Weighted Anderson clusters for a spin-1 Heisenberg strip with three sites, one triangle and three squares per cell

Each cell n ∈ ℤ has spins aₙ, bₙ and cₙ of length 1 (ħ = 1), and

H = Σₙ [aₙ·bₙ + aₙ·cₙ + aₙ·aₙ₊₁ + bₙ·cₙ + cₙ·bₙ₊₁ + cₙ·aₙ₊₂].

Bound the ground-state energy per cell, e, by sharing each coupling among its copies in a finite cluster, equally and then optimally.

Gaps come from the printed, rounded bounds.

If the translates of K add up to H, then e is at least K's lowest level. All bounds are verified and rounded outwards. On the consecutive sites c₁, a₂, b₂, c₂, a₃ (written c₁…a₃), equal shares give

K = a₂·b₂ + a₂·c₂ + a₂·a₃ + b₂·c₂ + c₁·b₂ + c₁·a₃.

The lowest sectors of K begin at −6.6201 for total spin 0 (6 multiplets), −6.294 for 1 (15), −4.769 for 2 (15) and −2.209 for 3 (10). The lowest is a root of λ³ + 9λ² + 15λ − 5. So e ≥ −6.621.

On c₁…b₃, equal shares give

K = (1/2) (a₂·b₂ + a₃·b₃ + c₁·b₂ + c₂·b₃) + a₂·c₂ + a₂·a₃ + b₂·c₂ + c₁·a₃.

The lowest sectors of K begin at −6.192 for total spin 0 (15 multiplets), −6.4912 for 1 (36), −5.890 for 2 (40) and −3.899 for 3 (29). So e ≥ −6.492.

The lowest multiplet has ⟨a₂·b₂⟩ = −0.17 and ⟨a₃·b₃⟩ = −0.99; ⟨c₁·b₂⟩ = −1.090 and ⟨c₂·b₃⟩ = −1.069. To first order, moving part of a positive coupling to a copy with a higher mean raises the level. Optimizing and rounding gives

K = 0.75 a₂·b₂ + 0.25 a₃·b₃ + a₂·c₂ + a₂·a₃ + b₂·c₂ + 0.5 c₁·b₂ + 0.5 c₂·b₃ + c₁·a₃.

The lowest sectors of K begin at −6.254 for total spin 0, −6.3672 for 1, −5.517 for 2 and −3.649 for 3. So e ≥ −6.368. This cluster's −6.355 in the table below uses the shares before rounding.

Matrix-product states of bond dimension χ give e ≤ −4.671 (χ = 2), −5.112 (χ = 4), −5.253 (χ = 8), −5.310 (χ = 16), −5.321 (χ = 32) and −5.325 (χ = 48). For 7 of the 10 clusters tried, picked by their results, the table has the lower bound with equal shares, that level's total spin, and the bound with optimized shares. A gap is the distance to −5.325 as a fraction of |e| ≈ 5.325.

cluster | spins | states | equal shares | total spin | gap | optimized | gap | time
c₁…a₃ | 5 | 243 | −6.621 | 0 | 24% | −6.621 | 24% | 0.01 s
c₁…b₃ | 6 | 729 | −6.492 | 1 | 22% | −6.355 | 19% | 0.06 s
a₁…a₃ | 7 | 2187 | −6.176 | 0 | 16% | −6.039 | 13% | 0.1 s
b₁…b₃ | 7 | 2187 | −6.874 | 1 | 29% | −6.330 | 19% | 0.09 s
c₁…c₃ | 7 | 2187 | −6.261 | 1 | 18% | −6.094 | 14% | 0.09 s
c₁…a₄ | 8 | 6561 | −5.910 | 1 | 11% | −5.655 | 6.2% | 0.2 s
c₁…b₄ | 9 | 19683 | −5.911 | 0 | 11% | −5.650 | 6.1% | 1 s

So −5.650 ≤ e ≤ −5.325. The lower bound comes from the row c₁…b₄, whose shares are listed below. On a₁…a₃ optimizing gains 0.137. With the rest kept equal, reweighting aₙ·bₙ alone recovers 64% of the unrounded gain; aₙ·cₙ alone, 9%; aₙ·aₙ₊₁ alone, under 0.1%; bₙ·cₙ alone, 90% (separate gains need not add up).

On c₁…b₄, the rounded shares below, listed from left to right, prove e ≥ −5.650. At the optimum, some state of the lowest level gives all copies of a term one mean. The means are uncertified.

term | copies' means at equal shares | new shares | common mean at the optimum | trial state
aₙ·bₙ | −1.04, −0.14, −1.36 | 0.26, 0.73, 0.01 | −0.814 | −0.977
aₙ·cₙ | −1.01, −0.70 | 0.35, 0.65 | −0.764 | −0.881
aₙ·aₙ₊₁ | −1.30, −1.17 | 0.46, 0.54 | −1.166 | −1.105
bₙ·cₙ | 0.06, −1.23 | 0.53, 0.47 | −0.396 | 0.187
cₙ·bₙ₊₁ | −1.65, −1.13, −1.09 | 0.39, 0.47, 0.14 | −1.427 | −1.610
cₙ·aₙ₊₂ | −1.06, −1.14 | 0.65, 0.35 | −1.082 | −0.940

With coupling J on cₙ·aₙ₊₂, the cluster c₁…b₃ has these rounded best shares. The upper bounds use χ ≤ 16.

J | equal-share bound | shares of aₙ·bₙ | cₙ·bₙ₊₁ | e ≥ | e ≤
0.25 | −5.863 | 0.875, 0.125 | 0.5, 0.5 | −5.544 | −4.756
0.5 | −5.902 | 0.75, 0.25 | 0.5, 0.5 | −5.722 | −4.905
1.5 | −7.215 | 0.7, 0.3 | 0.6, 0.4 | −7.149 | −5.841
2 | −8.005 | 0.7, 0.3 | 0.6, 0.4 | −7.972 | −6.464